A renormalized lower bound for a spin-½ chain with XX, XZ, ZX and YY terms

Each site n ∈ ℤ has a spin ½, with Pauli matrices Xₙ, Yₙ, Zₙ, and

H = Σₙ [−XₙXₙ₊₁ − XₙZₙ₊₁ − ZₙXₙ₊₁ − 2 YₙYₙ₊₁].

Bound the ground-state energy per site, e, by consistent marginals that a matrix-product tensor compresses.

Bounds are rounded outwards (lower ones down, upper ones up). Gaps come from the printed numbers.

Take the matrix-product state with A(↑) = [[3, −1], [1, 1]] and A(↓) = [[2, 2], [−2, 0]]. On the entries 11, 12, 22 of a symmetric M, its transfer map M → ΣAMAᵀ is [[13, 2, 5], [−1, −2, −1], [5, 2, 1]], with leading eigenvalue 14.61. Contracting with the left and right fixed points [[0.738, 0.060], [0.060, 0.262]] and [[0.738, −0.060], [−0.060, 0.262]] (shown rounded) gives ⟨XₙXₙ₊₁⟩ = 0.3512, ⟨XₙZₙ₊₁⟩ = 0.4511, ⟨ZₙXₙ₊₁⟩ = 0.4511 and ⟨YₙYₙ₊₁⟩ = 0.6148, so e ≤ −2.4830. Bond dimension χ = 48 gives e ≤ −2.5951. The best product state found has −2.0000, which puts the correlation energy at about 0.5951. Gaps to −2.5951, in brackets below, are fractions of that.

Minimizing the energy over density matrices of a window whose left and right marginals agree gives e ≥ −4.237 on 2 sites (276%), −2.896 on 3 (51%), −2.896 on 4 (51%), −2.719 on 5 (21%), −2.719 on 6 (21%) and −2.661 on 7 (11%), the last in 3 s.

Beyond six sites, keep only ω = (1⊗W⊗1)ρ(1⊗W⊗1)ᵀ, of side 4χ², where W sends the inner spins to the product of their matrices: ↑↑ → [[8, −4], [4, 0]], ↑↓ → [[8, 6], [0, 2]], ↓↑ → [[8, 0], [−6, 2]], ↓↓ → [[0, 4], [−4, −4]], and so on. If R and L multiply in one more spin's matrix on the right and on the left, the next length's ω′ ⪰ 0 has tr_right ω′ = (1⊗R)ω(1⊗R)ᵀ and tr_left ω′ = (L⊗1)ω(L⊗1)ᵀ. The true state meets all these conditions whatever the tensor, so each entry below is a lower bound on e. A column ends when it stalls, closes the gap or reaches a preset length.

sites | side of ρ | the tensor above | a χ = 3 tensor with energy −2.542 | a χ = 4 tensor with energy −2.575
8 | 256 | −2.661 (11%), 0.2 s | −2.661 (11%), 0.7 s | −2.661 (11%), 4 s
12 | 4096 | −2.642 (7.9%), 0.5 s | −2.624 (4.9%), 2 s | −2.623 (4.7%), 14 s
16 | 65536 | −2.639 (7.4%), 0.8 s | −2.614 (3.2%), 3 s | −2.611 (2.7%), 24 s
24 | 2²⁴ | −2.638 (7.2%), 1 s | −2.609 (2.3%), 6 s | −2.6034 (1.4%), 43 s
32 | 2³² | −2.638 (7.2%), 2 s | −2.608 (2.2%), 8 s | not run

Compression leaves a gap of 0.0083 at best in this table, 7.9 times smaller than the 0.0659 of seven full sites. A random χ = 2 tensor gives −2.705 (18%) on 12 sites. Altogether −2.6034 ≤ e ≤ −2.5951. The lower bound comes from the table's entry for 24 sites and χ = 4, and the upper from the state with χ = 48, by separate certificates that are not printed.

uncertified mean | optimum on 24 sites, χ = 4 | a trial state of large χ
XₙXₙ₊₁ | 0.2646 | 0.2575
XₙZₙ₊₁ | 0.4448 | 0.4359
ZₙXₙ₊₁ | 0.4448 | 0.4359
YₙYₙ₊₁ | 0.7245 | 0.7329